Free energy of a mixed-spin Heisenberg cluster of seven sites

Quantum spins a, b, c, d, e, f of size 1/2 and g of size 1 have H = ΣJ S·S′ = a·g + b·c + b·g + c·d + c·g + e·f + e·g + f·g. With ħ and Boltzmann's constant 1, bound F = −T ln Z at T = 1.

Bounds are rounded outwards (lower ones down, upper ones up), and the gaps between them come from the printed numbers.

There are 2⁶ × 3 = 192 states. With X = S(S + 1) = 3/4 and 2, the means mₙ of Hⁿ over them are m₁ = 0, m₂ = ΣJ²XX′/3 = (5×(3/4)×2 + 3×(3/4)²)/3 = 49/16 and, with two triangles, bcg and efg, m₃ = (2/3)ΣΠ(JX) − ΣJ³XX′/6 = (2/3)(2×9/8) − (147/16)/6 = −1/32. Exact integer traces give the next ones as 5337/256, −655/256, 749177/4096, −451479/8192.

Adding angular momenta, g·(a + b + f) ≥ −5/2, c·(b + d + g) ≥ −3/2 and e·(f + g) ≥ −5/4, so H ≥ −21/4. Parallel spins give the ceiling 13/4.

Z/192 is the mean over the spectrum of φ(x) = exp(−x), whose derivatives alternate in sign. A Gauss, Radau or Lobatto rule replaces the spectrum by a few weighted nodes with the same first K moments. It fixes none, one or both of those two ends as nodes, and the others are the roots of an orthogonal polynomial. By Hermite's remainder it overestimates Z if it has a node at −21/4, and otherwise underestimates it.
K = 2: Radau gives (1/10) φ(−21/4) + (9/10) φ(7/12) ≈ 19.06 + 0.50, so F ≥ −8.231.
   Radau gives (169/218) φ(−49/52) + (49/218) φ(13/4) ≈ 1.989 + 0.009, so F ≤ −5.949.
K = 3: Lobatto gives 0.040266 φ(−21/4) + 0.7890 φ(−195/448) + 0.1707 φ(13/4) ≈ 7.673 + 1.219 + 0.007, so F ≥ −7.444.
   Gauss, from the roots of 784x² + 8x − 2401, gives 0.49854 φ(−1.7551) + 0.5015 φ(1.745) ≈ 2.884 + 0.088, so F ≤ −6.346.
K = 4: Radau, from the roots of 153328x² − 121744x − 397637, gives 0.01610 φ(−21/4) + 0.58422 φ(−1.2616) + 0.3997 φ(2.056) ≈ 3.068 + 2.063 + 0.051, so F ≥ −6.903.
   Radau, from the roots of 47248x² + 76816x − 72767, gives 0.31854 φ(−2.2965) + 0.57505 φ(0.67065) + 0.10641 φ(13/4) ≈ 3.166 + 0.294 + 0.004, so F ≤ −6.499.
K = 5: Lobatto, from the roots of x² + 0.90131x − 1.8555, gives 0.006696 φ(−21/4) + 0.40078 φ(−1.8854) + 0.5009 φ(0.9841) + 0.09166 φ(13/4) ≈ 1.276 + 2.641 + 0.187 + 0.004, so F ≥ −6.671.
   Gauss, from the roots of x³ + 0.1962x² − 6.805x − 0.5696, gives 0.21113 φ(−2.6674) + 0.55042 φ(−0.08359) + 0.23845 φ(2.555) ≈ 3.041 + 0.598 + 0.019, so F ≤ −6.554.
K = 6: Radau, from the roots of x³ − 0.63371x² − 6.1464x + 1.5826, gives 0.003034 φ(−21/4) + 0.28063 φ(−2.3157) + 0.5181 φ(0.2535) + 0.1982 φ(2.696) ≈ 0.5782 + 2.8433 + 0.4021 + 0.0134, so F ≥ −6.603.
   Radau, from the roots of x³ + 2.1382x² − 3.6481x − 3.5605, gives 0.1381 φ(−2.964) + 0.4587 φ(−0.7584) + 0.3319 φ(1.584) + 0.07125 φ(13/4) ≈ 2.676 + 0.979 + 0.068 + 0.003, so F ≤ −6.572.

Twenty traces took 0.01 s. Gaps are relative to −T ln 192 − F, which is 1.32 at the last row's midpoint, and K = 11 is skipped.
K | F ≥ | F ≤ | gap
6 | −6.603 | −6.572 | 2.3%
7 | −6.5822 | −6.5766 | 0.42%
8 | −6.5789 | −6.5777 | 0.091%
9 | −6.57809 | −6.57790 | 0.014%
10 | −6.577978 | −6.577946 | 0.0024%
12 | −6.57795308 | −6.57795252 | 4.2×10⁻⁵%
For the lower bound at K = 6, the bond-by-bond floor −29/4 gives −6.641, and the floor −3.65 from a certified diagonalization gives −6.584.

The susceptibility has χT = tr M²e^(−H/T)/Z, with M = ΣSᶻ. The same rules bound that trace, on the spectrum weighted by M², and it is divided by the opposite bound on Z. The mean of M² over all states is ΣX/3 = 13/6, that of M²H is (2/9)ΣJXX′ = 49/24, and higher powers of H give 785/96, 5827/384, 94397/1536, 274863/2048. With K = 12:
T | F ≥ | F ≤ | χT ≥ | χT ≤
4 | −21.409 | −21.408 | 1.711 | 1.712
2 | −11.248 | −11.247 | 1.377 | 1.378
1 | −6.578 | −6.577 | 1.001 | 1.002
1/2 | −4.687 | −4.686 | 0.735 | 0.738
1/4 | −4.10 | −4.02 | 0.41 | 0.97